Carrying a lower bound's operators from one geometry to the next: H₅⁻ on a square lattice with spacing 0.85 Å

H₅⁻, on the sites (0,0), (0,1), (0,2), (1,0), (1,1) of a square lattice with spacing 0.85 Å. We keep all 6 electrons, in 5 atom-centred combinations of RHF/cc-pVDZ orbitals. They are 1 = s(H1), 2 = s(H2), 3 = s(H3), 4 = s(H4), 5 = s(H5).

Let a_p and b_p remove an up and a down electron from orbital p, and E_pq = a_p†a_q + b_p†b_q. Then H = Σ h_pq E_pq + ½ Σ (pq|rs) (E_pq E_rs − δ_qr E_ps) is defined by these rounded integrals, with h_pq = h_qp and (pq|rs) = (qp|rs) = (rs|pq). Any others are set to zero. That can drop small repulsion integrals, apart from their mean field, which we add to h. With that and the rounding, this H is only a model of the active space. Energies are in millihartree.
h11 = −1869, h22 = −2209, h33 = −1769, h44 = −1931, h55 = −2034, h12 = −343, h13 = 71, h14 = −370, h15 = −89, h23 = −292, h24 = −63, h25 = −417, h34 = 22, h35 = −76, h45 = −309
(11|11) = 709, (11|22) = 471, (11|33) = 265, (11|44) = 444, (11|55) = 344, (22|22) = 905, (22|33) = 473, (22|44) = 369, (22|55) = 462, (33|33) = 737, (33|44) = 246, (33|55) = 367, (44|44) = 795, (44|55) = 448, (55|55) = 708
(12|12) = 14, (14|14) = 14, (15|15) = 14, (23|23) = 12, (24|24) = 5, (25|25) = 18, (35|35) = 8, (45|45) = 13
(11|12) = −20, (11|13) = 8, (11|14) = 23, (11|15) = 53, (11|23) = −12, (11|24) = 15, (11|25) = 16, (11|34) = 3, (11|35) = −6, (11|45) = −4, (22|12) = −30, (22|14) = 9, (22|15) = 40, (22|23) = −7, (22|24) = 30, (22|25) = 44, (22|34) = 3, (22|35) = −7, (33|12) = −16, (33|13) = 12, (33|14) = 3, (33|15) = 11, (33|23) = 3, (33|24) = 6, (33|25) = 16, (33|34) = 19, (33|45) = −10, (44|12) = −6, (44|14) = 24, (44|15) = 36, (44|23) = −6, (44|24) = 29, (44|25) = 22, (44|34) = 10, (44|35) = −12, (44|45) = −18, (55|12) = −3, (55|13) = −5, (55|14) = 5, (55|15) = 50, (55|23) = −3, (55|24) = 18, (55|25) = 42, (55|45) = −17
(12|45) = 3, (14|15) = 4, (14|24) = 3, (14|25) = 4, (15|24) = 5, (15|25) = 8, (24|25) = 5, (35|45) = −3

E₀ is the lowest energy of this finite-basis H for 6 electrons with total spin 0. ⟨H⟩ is linear in the moments γ_pq = ⟨E_pq⟩ and Γ(pq|rs) = ⟨E_pq E_rs⟩ − δ_qr γ_ps, the spin-free one- and two-electron reduced density matrices (RDMs). As H is real, we can take the state to be real, with γ_pq = γ_qp and Γ(pq|rs) = Γ(rs|pq) = Γ(qp|sr). Minimizing ⟨H⟩ over all values of the moments that meet a chosen set of necessary conditions is a semidefinite program, and gives a lower bound (the variational 2-RDM method, or bootstrap).

Our operators are the excitations E_pq, the triplet excitations M_pq = √6 b_p†a_q, the singlet pairs S_pq = b_q a_p + b_p a_q, the triplet pairs T_pq = √6 a_q a_p, the hole pairs S† and T†, and c_p = √2 a_p and c†. The square roots only clear fractions. Averaging a state over all directions of its spin leaves γ and Γ unchanged, so we always do so, for trial states too. Then γ and Γ determine the averages of our operators' products, through ⟨a_p†a_q⟩ = γ_pq/2, ⟨a_p†b_r†b_s a_q⟩ = [2Γ(pq|rs) + Γ(ps|rq)]/6 and ⟨a_p†a_r†a_s a_q⟩ = [Γ(pq|rs) − Γ(ps|rq)]/6, and the same with a and b exchanged.

The N-representability conditions that we impose are:
- Sum rules, two for the number of electrons and one for the total spin: Σ γ_pp = 6, Σ_r Γ(pq|rr) = 5γ_pq and Σ_r Γ(pr|rq) = −γ_pq.
- The square O†O has ⟨O†O⟩ ≥ 0 for every real combination O of the operators in a chosen basis, so that their moment matrix ⟨A†B⟩ is positive semidefinite. It has a block for each type of operator, and the constant 1 counts as type E. Complete blocks give the P (S, T), Q (S†, T†) and G (E, M) conditions.

For a cubic operator O, the three-body terms cancel in the anticommutator {O†, O} = O†O + OO†, which we take as its square. So ⟨{O†, O}⟩ ≥ 0 is one more condition on the same moments (Erdahl). Cubic operators in the basis get blocks of their own, with entries ⟨{A†, B}⟩. The blocks Ec and Ma hold the products E_pq c_r (spin 1/2) and M_pq a_r (spin 3/2), and if complete they give the T2 condition. Sc and Ta hold S_pq c_r (spin 1/2) and T_pq a_r (spin 3/2), and give T1. Not all are independent, as S_pq c_r + S_qr c_p + S_rp c_q = 0.

This H is small enough to diagonalize, so we do that first. To make a trial state, we take the main kets of the exact lowest state, and optimize and round their amplitudes. This trial state, which we don't normalize, gives an upper bound. In its kets, pq creates the singlet pair a_p†b_q† + a_q†b_p†, and pp creates a_p†b_p†.
ψ = 500|11 33 45⟩ + 498|11 33 55⟩ + 437|11 23 55⟩ + 414|11 23 45⟩ + 351|12 33 45⟩ + 345|11 33 44⟩ − 344|11 34 55⟩ + 314|11 23 44⟩ + 313|12 33 55⟩ − 301|13 22 45⟩ + 257|14 22 55⟩ + 255|11 22 45⟩ + 254|11 35 44⟩ − 254|13 22 55⟩ − 253|12 34 55⟩ + 250|11 22 55⟩ − 244|22 34 55⟩ + 242|12 33 44⟩ − 228|15 22 44⟩ + 209|14 33 55⟩ − 205|11 24 55⟩ + 205|22 35 44⟩ − 202|13 22 44⟩ + 195|14 23 55⟩ + 190|11 22 44⟩ + 189|12 35 44⟩ + 189|22 44 55⟩ − 182|15 33 44⟩ − 180|15 23 44⟩ + 168|22 33 45⟩ + 166|11 25 44⟩ + 160|12 44 55⟩ + 146|22 33 55⟩ + 142|23 44 55⟩ + 127|24 33 55⟩ + 122|22 33 44⟩ − 116|25 33 44⟩ + 114|13 44 55⟩ + 103|11 44 55⟩ + 66|11 24 33⟩ + 58|33 44 55⟩ − 54|11 22 34⟩ − 54|14 22 35⟩ − 53|11 25 34⟩ + 51|11 25 33⟩ − 42|11 22 35⟩ − 38|14 22 33⟩ + 26|14 25 33⟩ − 26|15 22 33⟩
Its energy is U ≈ −7510.266, and its correlation energy, counted from the determinant of its most occupied natural orbitals, is 32. The orbitals hold 1.41, 0.98, 1.20, 1.09 and 1.31 electrons, each rounded separately. By the gap we mean U minus the lower bound, and by a gain or loss a rise or fall of the lower bound. We also use E₀ to judge our progress and decide when to stop.

We start with every linear and quadratic operator in the basis. The bound is then −7512.279.

At each step we look for single operators or small groups that would rule out the current minimizer, and shortlist them, mainly by cheap estimates that use ψ. We try each candidate by solving again, and keep the one that raises the bound most per operator. Those that we show or work through are picked afterwards: the winner, and a sample that favours large gains and violations. Choices are made before rounding, and ties or very near ties are broken arbitrarily. Gains, losses and computed bounds follow from the rounded gaps, so a very small gain or loss shows as zero. Moments, matrix entries, weights and other diagnostics are each rounded from unrounded values, so they can disagree in the last digits, or show as zero when small. Numbers are computed in floating point unless they are called proved. Proved bounds are rounded outwards, and the windows between them come from the printed numbers, as do percentages. By the minimizer we mean the optimal moments, taken near their analytic centre if they aren't unique.

The dual solution is a certificate: it writes ⟨H⟩ as the bound plus nonnegative terms, such as weighted squares. A term's slack is its value in ψ, so the slacks add up to the gap and show where the bound, or ψ, falls short. In a tight certificate, an operator's square can therefore have a large weight only if the operator nearly annihilates ψ. A certificate's split into squares isn't unique, so squares that we quote in different places can come from different splits.

Step 1. The gap is 2.013.
Slack in each block or other part of the certificate, leaving out any that rounds to zero: E 0.89, M 0.37, S 0.14, S† 0.43, T† 0.18.
Terms with most slack, taking at most one from each block: the square of E55 − 0.95 E41 + 0.89 E44 − 2.43 + … with weight 36 has 0.43; the square of M33 − 0.92 M34 + 0.85 M35 − 0.84 M32 + … with weight 7.1 has 0.21; the square of S33† − 0.63 S22† + 0.61 S11† − 0.49 S44† + … with weight 31 has 0.16.
We find no single operator or small group that rules out the minimizer.
A larger group can help where its members can't. So when progress is slow, we may also add many of a block's operators at once, and repeatedly drop those that the certificate needs least. Of the groups along the way that are small enough for one step (never over 14) and keep over 15% of the gain that the pruning starts with, we take the one that gains most per operator. Blocks that are hardly violated or lack fewer than four operators are left out. A dash means that the operators added gain too little to be worth pruning, or that pruning left no such group. In block Ec the pruning starts from only 64 of the missing operators.
block | lowest eigenvalue if complete | missing operators | gain from all | group left by pruning | its gain | per operator
Ec | −0.010 | 125 | 2.007 | – | – | –
Ma | −0.010 | 50 | 1.901 | M12a4, M12a5, M21a4, M23a5, M24a5, M31a3, M32a4, M32a5, M33a5, M34a5, M43a4, M43a5 | 0.357 | 0.030
Sc | −0.013 | 50 | 1.612 | S11c5, S13c2, S13c5, S14c2, S22c1, S23c1, S24c1, S24c5, S33c1, S33c4, S44c1, S44c5, S55c1, S55c4 | 0.283 | 0.020
We keep M12a4, M12a5, M21a4, M23a5, M24a5, M31a3, M32a4, M32a5, M33a5, M34a5, M43a4 and M43a5.

In tables, O combines the new operators, and perhaps some already in the basis, so that its square has a negative average at the minimizer.

Steps 2 to 8, showing only what we keep:
step | gap | add | O | ⟨{O†, O}⟩ | in ψ | gain
2 | 1.656 | M41a5 | (no short one found with round coefficients and a sizeable violation) | – | – | 0.059
3 | 1.597 | M11a4, M21a2, M21a5, M23a4 | (no short one found with round coefficients and a sizeable violation) | – | – | 0.239
4 | 1.358 | M31a2, M31a4, M31a5 | M31a2 − 0.55 M31a3 − 0.4 M31a5 + 0.33 M31a4 − 0.23 M32a4 + 0.2 M32a5 | −0.0027 | 0.0028 | 0.192
5 | 1.166 | M13a4 | (no short one found with round coefficients and a sizeable violation) | – | – | 0.069
6 | 1.097 | M51a3 | (no short one found with round coefficients and a sizeable violation) | – | – | 0.052
7 | 1.045 | M21a3 | (no short one found with round coefficients and a sizeable violation) | – | – | 0.043
8 | 1.002 | M11a2, M41a3, M42a3, M52a3 | (no short one found with round coefficients and a sizeable violation) | – | – | 0.167

With 27 operators added, the gap is 0.835. We stop here, because the gap is small enough. Complete blocks would leave 0.005. We try removing each cubic operator in turn, but drop none.

The sum-of-squares certificate for the conditions that we chose, rounded to rational numbers and verified in exact arithmetic, proves E₀ ≥ −7511.102. These are some of its main squares:
weight | operator | slack
50 | M31a2 − 0.52 M31a3 − 0.35 M24a5 + 0.34 M21a5 + … | 0.08
46 | M34a5 + 0.49 M12a4 − 0.48 M21a2 + 0.47 M21a5 + … | 0.08
22 | M21a4 + 0.95 M32a4 − 0.87 M23a5 + 0.83 M12a4 + … | 0.06
10 | M52a3 + 0.89 M41a3 − 0.68 M42a3 − 0.66 M21a3 + … | 0.03
To see why M32a4 and M21a4 go together, note that M32a4|13 22 45⟩ = M21a4|11 33 45⟩ and M32a4|14 22 35⟩ = −M21a4|11 33 45⟩. In ψ, |13 22 45⟩, |14 22 35⟩ and |11 33 45⟩ have amplitudes −301, −54 and 500, so they cancel in M32a4 + 0.49 M21a4. Its square averages to 0.86 in ψ, against 1.2 for M32a4 alone.
Note that M52a3|12 33 45⟩ = −M41a3|11 33 55⟩. These kets have amplitudes 351 and 498 in ψ, so they cancel in M52a3 + 0.7 M41a3. Its square averages to 0.16 in ψ, against 0.62 for M52a3 alone.

With the trial state, we have proved −7511.102 ≤ E₀ ≤ −7510.266, a window of 0.836, or 2.6% of ψ's correlation energy. Our earlier diagonalization gave E₀ ≈ −7510.270, so the lower bound is off by 0.832 and the upper by 0.004.

The next geometry: H₅⁻ on a square lattice with spacing 1.25 Å. We number each geometry's orbitals to match the last as well as we can, by their names, integrals and mean-field density, and carry each operator over by those numbers. H now has these integrals:
h11 = −1641, h22 = −1855, h33 = −1500, h44 = −1652, h55 = −1738, h12 = −160, h13 = 27, h14 = −178, h15 = −44, h23 = −145, h24 = −26, h25 = −195, h34 = 6, h35 = −34, h45 = −154
(11|11) = 648, (11|22) = 373, (11|33) = 202, (11|44) = 355, (11|55) = 268, (22|22) = 775, (22|33) = 374, (22|44) = 275, (22|55) = 361, (33|33) = 657, (33|44) = 183, (33|55) = 278, (44|44) = 710, (44|55) = 367, (55|55) = 664
(12|12) = 10, (14|14) = 8, (15|15) = 5, (23|23) = 9, (25|25) = 8, (35|35) = 3, (45|45) = 10
(11|12) = −11, (11|13) = 9, (11|14) = 6, (11|15) = 27, (11|23) = −11, (11|24) = 9, (11|25) = 3, (11|35) = −2, (11|45) = −4, (22|12) = −19, (22|14) = 3, (22|15) = 15, (22|23) = −13, (22|24) = 14, (22|25) = 14, (22|45) = −2, (33|12) = −13, (33|13) = 12, (33|15) = 2, (33|23) = −6, (33|25) = 10, (33|34) = 12, (33|35) = −4, (33|45) = −6, (44|12) = −2, (44|14) = 3, (44|15) = 16, (44|23) = −4, (44|24) = 13, (44|25) = 6, (44|34) = 11, (44|35) = −8, (44|45) = −15, (55|12) = −3, (55|13) = −3, (55|15) = 27, (55|24) = 8, (55|25) = 16, (55|35) = −5, (55|45) = −12
(12|45) = 2, (14|25) = 2, (15|25) = 2

As before, we first diagonalize H and make a trial state:
ψ = 200|11 33 45⟩ + 179|11 23 45⟩ + 161|11 33 55⟩ + 158|11 23 55⟩ + 145|12 33 45⟩ − 120|11 34 55⟩ − 120|13 22 45⟩ + 112|11 33 44⟩ + 107|11 23 44⟩ + 98|12 33 55⟩ − 94|12 34 55⟩ + 86|12 33 44⟩ + 85|11 22 45⟩ + 80|11 35 44⟩ − 79|13 22 55⟩ − 75|15 23 44⟩ + 72|11 22 55⟩ + 72|14 22 55⟩ + 72|14 23 55⟩ − 71|15 33 44⟩ − 70|22 34 55⟩ + 68|12 35 44⟩ − 67|13 22 44⟩ + 67|14 33 55⟩ − 66|15 22 44⟩ + 66|22 35 44⟩ − 57|11 24 55⟩ + 55|22 33 45⟩ + 51|11 22 44⟩ − 43|25 33 44⟩ + 42|11 25 44⟩ + 42|23 44 55⟩ + 40|22 44 55⟩ + 39|12 44 55⟩ + 35|24 33 55⟩ + 34|13 44 55⟩ + 34|22 33 55⟩ + 33|22 33 44⟩ − 21|11 22 34⟩ + 21|11 44 55⟩ + 20|11 24 33⟩ − 20|14 22 35⟩ − 19|11 25 34⟩ − 14|14 22 33⟩ + 14|33 44 55⟩ − 10|11 22 35⟩ + 7|11 25 33⟩ + 6|14 25 33⟩ − 5|15 22 33⟩
Its energy is U ≈ −6029.637, and its correlation energy, counted from the determinant of its most occupied natural orbitals, is 56. The orbitals hold 1.45, 0.95, 1.26, 1.08 and 1.26 electrons.

With the same 27 cubic operators, the bound is −6032.259 and the gap is 2.622. This is what removing some of them would lose, for the last H and for this one:
operator | loss before | loss now
M11a2 | 0.043 | 0.102
M21a4 | 0.342 | 0.38
M23a4 | 0.192 | 0.360
M24a5 | 0.292 | 0.46
M32a4 | 0.197 | 0.260
M42a3 | 0.064 | 0.239
M43a4 | 0.142 | 0.137
M52a3 | 0.104 | 0.312

If a square averages to −v at the minimizer, forcing it up to zero should raise the bound by about kv²/2, where k is its stiffness. A new operator often gains more than that, since it allows other squares too. One extra solve gives the stiffness of every square: 1/k = gᵀ(∇²Φ)⁻¹g, where g is the gradient of that average with respect to the independent moments, and Φ = −μ Σ log det is the interior-point solver's barrier, summed over the blocks and scalar inequalities, at the central path's point with μ = gap/200.

Step 1. The gap is 2.622. We try 29 candidates, and show 10.
Terms with most slack: the square of E44 + 0.62 E11 − 0.29 E31 − 2.22 + … with weight 119 has 0.32; the square of M52a3 + 0.98 M21a4 − 0.92 M42a3 + 0.86 M41a3 + … with weight 6.7 has 0.29.
add | lowest eigenvector of the enlarged matrix | eigenvalue −v | eigenvector's square in ψ | k | kv²/2 | gain
M11a5 | 0.4 M11a5 − 0.3 M23a5 + 0.3 M31a2 + 0.3 M43a5 + … | −0.0051 | 0.0030 | 4600 | 0.060 | 0.109
M14a5, M41a2 | 0.5 M14a5 − 0.4 M41a2 + 0.3 M41a5 + 0.2 M11a4 + … | −0.0092 | 0.0028 | 6400 | 0.27 | 0.392
M22a3, M32a3 | 0.6 M32a3 − 0.4 M23a5 + 0.3 M22a3 + 0.3 M52a3 + … | −0.0085 | 0.0015 | 5700 | 0.21 | 0.353
M32a3 | 0.5 M32a3 + 0.4 M52a3 − 0.4 M42a3 + 0.2 M41a3 + … | −0.0051 | 0.0021 | 7500 | 0.10 | 0.208
M32a3, M52a4 | 0.4 M32a3 + 0.4 M52a3 − 0.4 M42a3 + 0.3 M41a3 + … | −0.0081 | 0.0041 | 5800 | 0.19 | 0.359
M33a4 | 0.5 M33a4 + 0.4 M23a4 − 0.3 M31a4 − 0.3 M32a5 + … | −0.011 | 0.0022 | 2800 | 0.17 | 0.192
M51a2 | 0.5 M31a2 − 0.4 M24a5 − 0.3 M52a3 + 0.3 M51a2 + … | −0.0015 | 0.0047 | 21000 | 0.024 | 0.063
M51a4 | 0.5 M34a5 − 0.4 M51a4 − 0.3 M24a5 + 0.3 M11a4 + … | −0.0059 | 0.0035 | 6000 | 0.10 | 0.162
M51a5 | 0.4 M34a5 − 0.4 M41a3 + 0.4 M42a3 − 0.2 M51a5 + … | −0.0019 | 0.0040 | 15000 | 0.027 | 0.058
M54a5 | 0.4 M54a5 − 0.4 M52a3 − 0.4 M32a5 + 0.3 M31a5 + … | −0.0034 | 0.0059 | 4800 | 0.028 | 0.051
We keep M32a3, which takes two electrons from s(H2) and s(H3) and puts one into s(H3). The new certificate has M32a3 in the square of M52a3 + 0.87 M32a4 − 0.87 M42a3 + 0.87 M32a3 + …, with weight 10.

Step 2. The gap is 2.414. We try 27 candidates, and show 7.
Slack by part: E 0.67, M 0.18, S 0.25, S† 0.40, T† 0.25, Ma 0.66.
add | eigenvector | −v | in ψ | k | kv²/2 | gain
M11a3, M41a2, M51a2 | 0.5 M41a2 − 0.4 M51a2 + 0.3 M11a2 − 0.3 M12a4 + … | −0.015 | 0.0037 | 2600 | 0.29 | 0.672
M12a3 | 0.7 M12a3 + 0.5 M42a3 − 0.2 M32a3 + 0.2 M13a4 + … | −0.0070 | 0.0019 | 4100 | 0.10 | 0.125
M33a4 | 0.5 M33a4 + 0.4 M23a4 + 0.3 M34a5 − 0.3 M31a4 + … | −0.010 | 0.0019 | 3100 | 0.16 | 0.186
M41a2 | 0.5 M41a2 − 0.3 M42a3 − 0.3 M41a5 − 0.3 M11a4 + … | −0.0075 | 0.0033 | 5300 | 0.15 | 0.179
M51a2 | 0.4 M32a3 + 0.4 M51a2 + 0.3 M12a4 − 0.3 M23a5 + … | −0.0052 | 0.0041 | 11000 | 0.15 | 0.245
M52a4 | 0.4 M24a5 − 0.3 M41a3 + 0.3 M42a3 − 0.2 M52a4 + … | −0.0039 | 0.0061 | 13000 | 0.10 | 0.151
M53a5 | 0.5 M53a5 − 0.4 M42a3 + 0.4 M41a3 + 0.4 M43a5 + … | −0.0052 | 0.0031 | 5000 | 0.068 | 0.106
We keep M51a2, which takes two electrons from s(H1) and s(H2) and puts one into s(H5).

Step 3. The gap is 2.169. We try 23 candidates, and show 8.
add | eigenvector | −v | in ψ | k | kv²/2 | gain
M11a3, M13a5, M41a2 | 0.5 M41a2 − 0.4 M11a3 + 0.3 M11a2 − 0.3 M51a2 + … | −0.014 | 0.0027 | 2900 | 0.28 | 0.485
M12a3 | 0.7 M12a3 + 0.4 M42a3 − 0.3 M11a2 − 0.2 M11a4 + … | −0.0043 | 0.0015 | 5200 | 0.048 | 0.057
M13a5 | 0.4 M23a5 + 0.4 M32a5 + 0.4 M33a5 − 0.2 M13a5 + … | −0.0022 | 0.0033 | 10000 | 0.024 | 0.051
M22a4 | 0.4 M11a4 + 0.4 M22a4 − 0.4 M23a4 − 0.3 M32a4 + … | −0.0063 | 0.0025 | 4900 | 0.10 | 0.085
M33a4 | 0.5 M33a4 + 0.4 M23a4 − 0.3 M32a5 + 0.3 M34a5 + … | −0.0088 | 0.0017 | 3100 | 0.12 | 0.139
M41a2 | 0.5 M41a2 − 0.3 M51a2 − 0.3 M41a5 + 0.2 M11a2 + … | −0.0094 | 0.0037 | 3700 | 0.16 | 0.182
M42a4 | 0.5 M51a2 − 0.4 M24a5 − 0.3 M42a4 + 0.3 M32a4 + … | −0.0062 | 0.0070 | 4200 | 0.081 | 0.127
M51a4 | 0.5 M34a5 − 0.5 M51a4 + 0.3 M11a4 − 0.2 M51a2 + … | −0.0073 | 0.0019 | 5000 | 0.13 | 0.173
We keep M41a2, which takes two electrons from s(H1) and s(H2) and puts one into s(H4). Note that M42a3|12 33 45⟩ = M41a2|11 23 45⟩ and M42a3|14 25 33⟩ = −M41a2|11 23 45⟩. In ψ, |12 33 45⟩, |14 25 33⟩ and |11 23 45⟩ have amplitudes 145, 6 and 179, so they cancel in M42a3 − 0.78 M41a2. Its square averages to 0.056 in ψ, against 0.48 for M42a3 alone. The new certificate has M41a2 in the square of M41a2 + 0.83 M23a5 + 0.67 M24a5 − 0.67 M42a3 + …, with weight 6.7.

With 3 operators added, the gap is 1.987. We stop here, because the gap is small enough. Complete blocks would leave 0.035. We try removing each cubic operator in turn, and drop M21a2 and M21a3, which add little. The gap is then 2.055.

The sum-of-squares certificate for the conditions that we chose, rounded to rational numbers and verified in exact arithmetic, proves E₀ ≥ −6031.692. These are some of its main squares:
weight | operator | slack
33 | M34a5 − 0.33 M24a5 + 0.32 M21a5 − 0.24 M23a4 + … | 0.21
26 | M31a2 − 0.51 M24a5 + 0.34 M31a4 − 0.3 M31a3 + … | 0.14
19 | M23a5 − 0.77 M12a4 − 0.75 M21a4 − 0.73 M32a3 + … | 0.13
16 | M42a3 − 0.67 M52a3 − 0.58 M41a3 − 0.44 M32a3 + … | 0.13
Note that M34a5|15 23 44⟩ = M21a5|11 33 45⟩. These kets have amplitudes −75 and 200 in ψ, so they cancel in M34a5 + 0.38 M21a5. Its square averages to 0.16 in ψ, against 0.25 for M34a5 alone.

With the trial state, we have proved −6031.692 ≤ E₀ ≤ −6029.636, a window of 2.056, or 3.7% of ψ's correlation energy. Our earlier diagonalization gave E₀ ≈ −6029.656, so the lower bound is off by 2.036 and the upper by 0.020.

The next geometry: H₅⁻ on a square lattice with spacing 1.50 Å. H now has these integrals:
h11 = −1511, h22 = −1685, h33 = −1372, h44 = −1513, h55 = −1589, h12 = −105, h13 = 14, h14 = −115, h15 = −31, h23 = −96, h24 = −16, h25 = −128, h35 = −20, h45 = −102
(11|11) = 617, (11|22) = 327, (11|33) = 175, (11|44) = 314, (11|55) = 234, (22|22) = 719, (22|33) = 330, (22|44) = 236, (22|55) = 316, (33|33) = 624, (33|44) = 157, (33|55) = 240, (44|44) = 673, (44|55) = 327, (55|55) = 639
(12|12) = 8, (14|14) = 6, (15|15) = 3, (23|23) = 8, (25|25) = 6, (35|35) = 2, (45|45) = 8
(11|12) = −9, (11|13) = 9, (11|15) = 19, (11|23) = −10, (11|24) = 7, (11|45) = −4, (22|12) = −17, (22|15) = 9, (22|23) = −15, (22|24) = 8, (22|25) = 6, (22|45) = −2, (33|12) = −11, (33|13) = 11, (33|23) = −8, (33|24) = −2, (33|25) = 8, (33|34) = 10, (33|35) = −5, (33|45) = −5, (44|14) = −3, (44|15) = 11, (44|23) = −4, (44|24) = 8, (44|25) = 2, (44|34) = 11, (44|35) = −7, (44|45) = −15, (55|12) = −3, (55|13) = −3, (55|14) = −2, (55|15) = 20, (55|24) = 5, (55|25) = 8, (55|35) = −6, (55|45) = −13

As before, we first diagonalize H and make a trial state:
ψ = 100|11 33 45⟩ + 99|11 23 45⟩ + 78|12 33 45⟩ + 75|11 23 55⟩ + 68|11 33 55⟩ − 66|13 22 45⟩ − 56|11 34 55⟩ + 50|11 23 44⟩ − 49|12 34 55⟩ + 48|11 33 44⟩ + 43|12 33 55⟩ + 42|12 33 44⟩ − 41|15 23 44⟩ + 40|11 22 45⟩ − 36|13 22 55⟩ + 35|11 35 44⟩ + 35|12 35 44⟩ + 35|14 23 55⟩ − 35|15 33 44⟩ − 32|13 22 44⟩ − 31|22 34 55⟩ + 31|22 35 44⟩ + 30|14 22 55⟩ + 29|11 22 55⟩ − 29|15 22 44⟩ + 28|14 33 55⟩ + 27|22 33 45⟩ − 23|11 24 55⟩ − 21|25 33 44⟩ + 20|11 22 44⟩ + 18|23 44 55⟩ + 16|11 25 44⟩ + 15|12 44 55⟩ + 15|13 44 55⟩ + 15|22 44 55⟩ + 14|22 33 44⟩ + 14|24 33 55⟩ + 13|22 33 55⟩ − 10|11 22 34⟩ − 10|14 22 35⟩ − 9|11 25 34⟩ + 8|11 24 33⟩ + 7|11 44 55⟩ − 7|14 22 33⟩ + 5|33 44 55⟩ − 3|11 22 35⟩
Its energy is U ≈ −5429.396, and its correlation energy, counted from the determinant of its most occupied natural orbitals, is 76. The orbitals hold 1.45, 0.97, 1.27, 1.09 and 1.22 electrons.

With the same 28 cubic operators, the bound is −5433.25 and the gap is 3.85. This is what removing some of them would lose, for the last H and for this one:
operator | loss before | loss now
M11a2 | 0.187 | 0.34
M12a5 | 0.427 | 0.47
M24a5 | 0.579 | 0.74
M31a3 | 0.336 | 0.36
M32a5 | 0.209 | 0.36
M41a5 | 0.220 | 0.28
M42a3 | 0.626 | 1.12
M43a4 | 0.323 | 0.48
M51a3 | 0.439 | 0.67

Step 1. The gap is 3.85. We try 27 candidates, and show 10.
Slack by part: E 0.91, M 0.22, S 0.49, S† 0.64, T† 0.37, Ma 1.22.
The off-diagonal moments that lower the minimizer's energy most, relative to ψ, are γ25 = 0.109 (0.095 in ψ; coefficient −256 in ⟨H⟩, counting every term with this moment), γ24 = −0.006 (−0.012 in ψ; coefficient −32 in ⟨H⟩), Γ(15|55) = −0.235 (−0.231 in ψ; coefficient 40 in ⟨H⟩) and Γ(45|54) = 0.179 (0.197 in ψ; coefficient 8 in ⟨H⟩).
add | eigenvector | −v | in ψ | k | kv²/2 | gain
M21a3 | 0.5 M41a2 + 0.3 M31a2 + 0.3 M11a2 + 0.3 M21a3 + … | −0.0022 | 0.014 | 2800 | 0.01 | 0.01
M22a3 | 0.5 M22a3 − 0.4 M23a5 − 0.3 M42a3 + 0.3 M41a2 + … | −0.019 | 0.0090 | 1500 | 0.27 | 0.37
M22a5 | 0.4 M23a5 + 0.3 M33a5 + 0.3 M11a2 + 0.2 M22a5 + … | −0.0050 | 0.0076 | 6200 | 0.08 | 0.15
M33a4 | 0.5 M33a4 + 0.4 M23a4 + 0.3 M34a5 − 0.3 M32a5 + … | −0.026 | 0.0037 | 1100 | 0.37 | 0.48
M42a4 | 0.5 M24a5 − 0.4 M51a2 + 0.3 M42a4 + 0.3 M11a4 + … | −0.012 | 0.015 | 1900 | 0.14 | 0.23
M51a5 | 0.4 M34a5 + 0.4 M42a3 + 0.3 M51a2 − 0.2 M51a5 + … | −0.0037 | 0.0087 | 4900 | 0.03 | 0.08
M53a4 | 0.4 M42a3 + 0.3 M53a4 + 0.3 M51a2 + 0.3 M32a5 + … | −0.0036 | 0.015 | 2900 | 0.02 | 0.03
M53a5 | 0.5 M42a3 − 0.4 M53a5 − 0.4 M43a5 − 0.3 M41a3 + … | −0.0071 | 0.0091 | 1700 | 0.04 | 0.10
M54a5 | 0.4 M54a5 + 0.4 M41a5 − 0.3 M32a5 + 0.3 M31a5 + … | −0.010 | 0.011 | 1800 | 0.09 | 0.11
S35c4, S44c5, S55c4 | 0.7 S55c4 + 0.7 S44c5 − 0.2 S35c4 | −0.017 | 0.039 | 460 | 0.07 | 0.06
We keep M33a4, which takes two electrons from s(H3) and s(H4) and puts one into s(H3).

With 1 operator added, the gap is 3.37. We stop here, because the gap is small enough. Complete blocks would leave 0.159. We try removing each cubic operator in turn, but drop none.

The sum-of-squares certificate for the conditions that we chose, rounded to rational numbers and verified in exact arithmetic, proves E₀ ≥ −5432.77. These are some of its main squares:
weight | operator | slack
18 | M24a5 − 0.6 M34a5 − 0.5 M12a4 − 0.5 M21a4 + … | 0.42
13 | M42a3 − 0.71 M52a3 − 0.55 M41a3 − 0.52 M32a3 + … | 0.22
10 | M31a2 − 0.51 M34a5 − 0.34 M32a3 − 0.33 M32a5 + … | 0.20
9.2 | M23a5 − 0.74 M23a4 + 0.69 M32a5 − 0.65 M12a4 + … | 0.16
Note that M31a2|11 22 45⟩ = −M32a3|13 22 45⟩. These kets have amplitudes 40 and −66 in ψ, so they cancel in M31a2 − 0.61 M32a3. Its square averages to 0.038 in ψ, against 0.29 for M31a2 alone.

With the trial state, we have proved −5432.77 ≤ E₀ ≤ −5429.39, a window of 3.38, or 4.4% of ψ's correlation energy. Our earlier diagonalization gave E₀ ≈ −5429.50, so the lower bound is off by 3.27 and the upper by 0.11.

Here is a summary, with the gap that each H has if we give it the final basis, or complete blocks:
spacing in Å | gap at first | added | dropped | kept | gap then | with the final basis | with complete blocks
0.85 | 2.013 | 27 | 0 | 27 | 0.835 | 0.743 | 0.005
1.25 | 2.622 | 3 | 2 | 28 | 2.055 | 1.861 | 0.035
1.5 | 3.85 | 1 | 0 | 29 | 3.37 | 3.37 | 0.159